Stability against breakup of K⁺ π⁺ d̄ μ⁻

Four point charges move in continuous three-dimensional space, with H = Σ pᵢ²/2mᵢ + Σᵢ<ⱼ qᵢqⱼ/rᵢⱼ and ħ = 1. Particles 1 to 4 are d̄, K⁺, π⁺, μ⁻, with charges −1, +1, +1, −1 and masses 17.75, 4.672, 1.321, 1 in muon masses, so that energies are in muonic hartree. Only Coulomb forces act, and nothing decays. E is the bottom of the spectrum, at zero total momentum. Labels such as 12 name groups of particles. Is there a bound state, and by how much?

All bounds are rounded outwards (lower ones down, upper ones up). Percentages come from the printed numbers and, except the first trial function's, are rounded down.

By the HVZ theorem the continuum starts at the lowest breakup into two fragments. A trial energy proves binding only against lower bounds on those. A fragment with no attraction counts as 0, and a pair with attraction −g/r and ν = 1/mᵢ + 1/mⱼ has −g²/(2ν). Triples are bounded below by a verified local energy (Barta) or by their pairs. Upper bounds come from Gaussians or from their own breakups. Rounded outwards:
12 (d̄ K⁺): g = 1, ν = 1/17.75 + 1/4.672, energy [−1.849256, −1.849255]
13 (d̄ π⁺): g = 1, ν = 1/17.75 + 1/1.321, energy [−0.614749, −0.614748]
24 (K⁺ μ⁻): g = 1, ν = 1/4.672 + 1, energy [−0.411848, −0.411847]
34 (π⁺ μ⁻): g = 1, ν = 1/1.321 + 1, energy [−0.284576, −0.284575]
123 (d̄ K⁺ π⁺): [−1.852000, −1.849255], not shown to be below its pair 12
124 (d̄ K⁺ μ⁻): [−1.852240, −1.849255], not shown to be below its pair 12
134 (d̄ π⁺ μ⁻): [−0.615650, −0.614748], not shown to be below its pair 13
234 (K⁺ π⁺ μ⁻): [−0.412635, −0.411847], not shown to be below its pair 24

The breakups are:
fragments | their charges | energy
12 + 34 | 0, 0 | [−2.133832, −2.133830]
124 + 3 | −1, +1 | [−1.852240, −1.849255]
123 + 4 | +1, −1 | [−1.852000, −1.849255]
13 + 24 | 0, 0 | [−1.026597, −1.026595]
134 + 2 | −1, +1 | [−0.615650, −0.614748]
234 + 1 | +1, −1 | [−0.412635, −0.411847]
14 + 23 | −2, +2 | 0
The lowest is 12 + 34.

A first trial function is exp(−Σ aᵢⱼrᵢⱼ²), with a₁₂ = 3.9, a₁₃ = 0.0029, a₂₄ = 0.0013, a₃₄ = 0.091 and the rest zero. Its kinetic energy is (3/2)Σaν ≈ (3/2)(3.9 × 0.2704 + 0.0029 × 0.8133 + 0.0013 × 1.214 + 0.091 × 1.757) ≈ 1.828. Each ⟨1/r⟩ is √(8/(πΩ)), where Ω is the pair's resistance in a network of conductances aᵢⱼ: Ω₁₂ = 0.2564, Ω₁₃ = 239.2, Ω₁₄ = 243.3, Ω₂₃ = 239.3, Ω₂₄ = 243.4, Ω₃₄ = 10.88. The potential energy is −3.151 − 0.1032 + 0.1023 + 0.1032 − 0.1023 − 0.4838 ≈ −3.635. The total, about −1.807, is 15% short of −2.133832.

Sums of such Gaussians, with every aᵢⱼ locally optimized as a random search adds terms, under a growing cap on their widths, give in ball arithmetic the upper bounds U. Margins are relative, and rounded down.
Gaussians | U | margin below −2.133832 | seconds
1 | −1.8082 | −15.3% | 0.1
3 | −2.0664 | −3.17% | 0.3
8 | −2.1276 | −0.293% | 0.9
20 | −2.133200 | −0.0297% | 2.0
60 | −2.133723 | −0.00511% | 4.3
200 | −2.133772 | −0.00282% | 14

The best U stays 5.8×10⁻⁵ above the fragments' upper bound, with ⟨r₂₄⟩ = 99 in the last trial state. So no binding is found, though these bounds don't exclude it. A separate splitting of H into triples gives E ≥ −2.1522, so the binding energy is at most 0.0184.